A ground-state bootstrap for a spin-½ chain with XZ and YY terms

Each site n ∈ ℤ has a spin ½, with Pauli matrices Xₙ, Yₙ, Zₙ, and

H = Σₙ [XₙZₙ₊₁ − YₙYₙ₊₁].

Without a trial state, bound ⟨XₙZₙ₊₁⟩ and the energy per site, e, in every translation-invariant ground state.

Bounds are rounded outwards (lower ones down, upper ones up). Widths and percentages come from the printed bounds.

A ground state is stationary and no local operator A can lower its energy, so ⟨[H, A]⟩ = 0 and ⟨A†[H, A]⟩ ≥ 0. Here

[H, Xₙ] = 2i(Xₙ₋₁Yₙ + Yₙ₋₁Zₙ + ZₙYₙ₊₁),
[H, Yₙ] = 2i(−Xₙ₋₁Xₙ + ZₙZₙ₊₁),
[H, Zₙ] = 2i(−Yₙ₋₁Xₙ − XₙYₙ₊₁ − YₙZₙ₊₁).

A semidefinite program over locally translation-invariant density matrices on three spins gives only ⟨XₙZₙ₊₁⟩ ≤ 0.708. Each line adds one equation, or the real part of one inequality, rescaled and with its strings translated to the origin. It was picked for its gain and brevity, from up to 12 violated ones tried at that step. Its value at the previous optimum and the program's new bound follow. Any last steps that gained almost nothing are left out.
- A = 2Y₁ − iZ₁Z₂: ⟨5X₁Z₂ − Y₁Y₂⟩ ≤ −2 (was 3.47), and now ⟨XₙZₙ₊₁⟩ ≤ −0.204.
- A = 2Y₁ + Y₂ − iZ₁Z₂: ⟨6X₁Z₂ + 2Z₁X₂ + Z₁Z₃⟩ ≤ −2 (was −1.61), and now ⟨XₙZₙ₊₁⟩ ≤ −0.225.

Starting afresh from e ≤ 1.367:
- A = Z₁ − X₂ + iY₁Z₂: ⟨7X₁Z₂ − 8Y₁Y₂ − 4Z₁X₂ + 2Y₁Y₃⟩ ≤ −4 (was 13.82), and now e ≤ −0.079.
- A = Y₂ + 2iX₁X₂ − iZ₁Z₂: ⟨6X₁Z₂ − 4Y₁Y₂ + 2Z₁X₂ − 4Y₁Y₃ + Z₁Z₃⟩ ≤ −2 (was 2.75), and now e ≤ −0.284.
- A = X₁ − 2Z₂ − 2iY₁X₂: ⟨5X₁Z₂ − 18Y₁Y₂ + 4Z₁X₂ + 4X₁X₃ + 8Y₁Y₃⟩ ≤ −8 (was 4.74), and now e ≤ −0.404.
The short conditions tried left ⟨XₙZₙ₊₁⟩ ≥ −0.708 almost or wholly unchanged.

The state may be averaged over complex conjugation and over the Pauli strings that commute with H, which settles many equations. With the remaining ones that fit the window (for single strings A within it), and the inequalities of all A on k adjacent spins, the bounds are as follows. Widths are those of e, relative to the estimate |e| ≈ 1.23502 from the trial state below.

spins | k | equations | ⟨XₙZₙ₊₁⟩ | e | width / |e| | time
3 | 2 | 0 | −0.708 to −0.261 | −1.367 to −0.666 | 57% | 0.07 s
4 | 3 | 6 | −0.672 to −0.353 | −1.367 to −0.943 | 34% | 0.1 s
5 | 4 | 18 | −0.592 to −0.408 | −1.286 to −1.058 | 18% | 2 s
6 | 4 | 96 | −0.591 to −0.408 | −1.286 to −1.113 | 14% | 4 s

A matrix-product state of bond dimension 32 has ⟨XₙZₙ₊₁⟩ = −0.4409 and proves e ≤ −1.23502. On six spins:

conditions | ⟨XₙZₙ₊₁⟩
equations only | −0.640 to 0.640
equations, k = 1 | −0.640 to 0.001
equations, k = 2 | −0.614 to −0.275
equations, k = 3 | −0.594 to −0.399
equations, k = 4 | −0.591 to −0.408
e ≤ −1.23502 only | −0.633 to −0.322
equations, k = 4, e ≤ −1.23502 | −0.545 to −0.417

The interval from commutators, of width 0.183, is 1.7 times narrower than the one from the trial energy, of width 0.311. On six spins positivity alone gives e ≥ −1.286, and commutators add nothing to these digits. Without a trial state, the best bounds are −0.591 ≤ ⟨XₙZₙ₊₁⟩ ≤ −0.408 and −1.286 ≤ e ≤ −1.113. They come from the first table's row for six spins. The programs' certificates are not printed.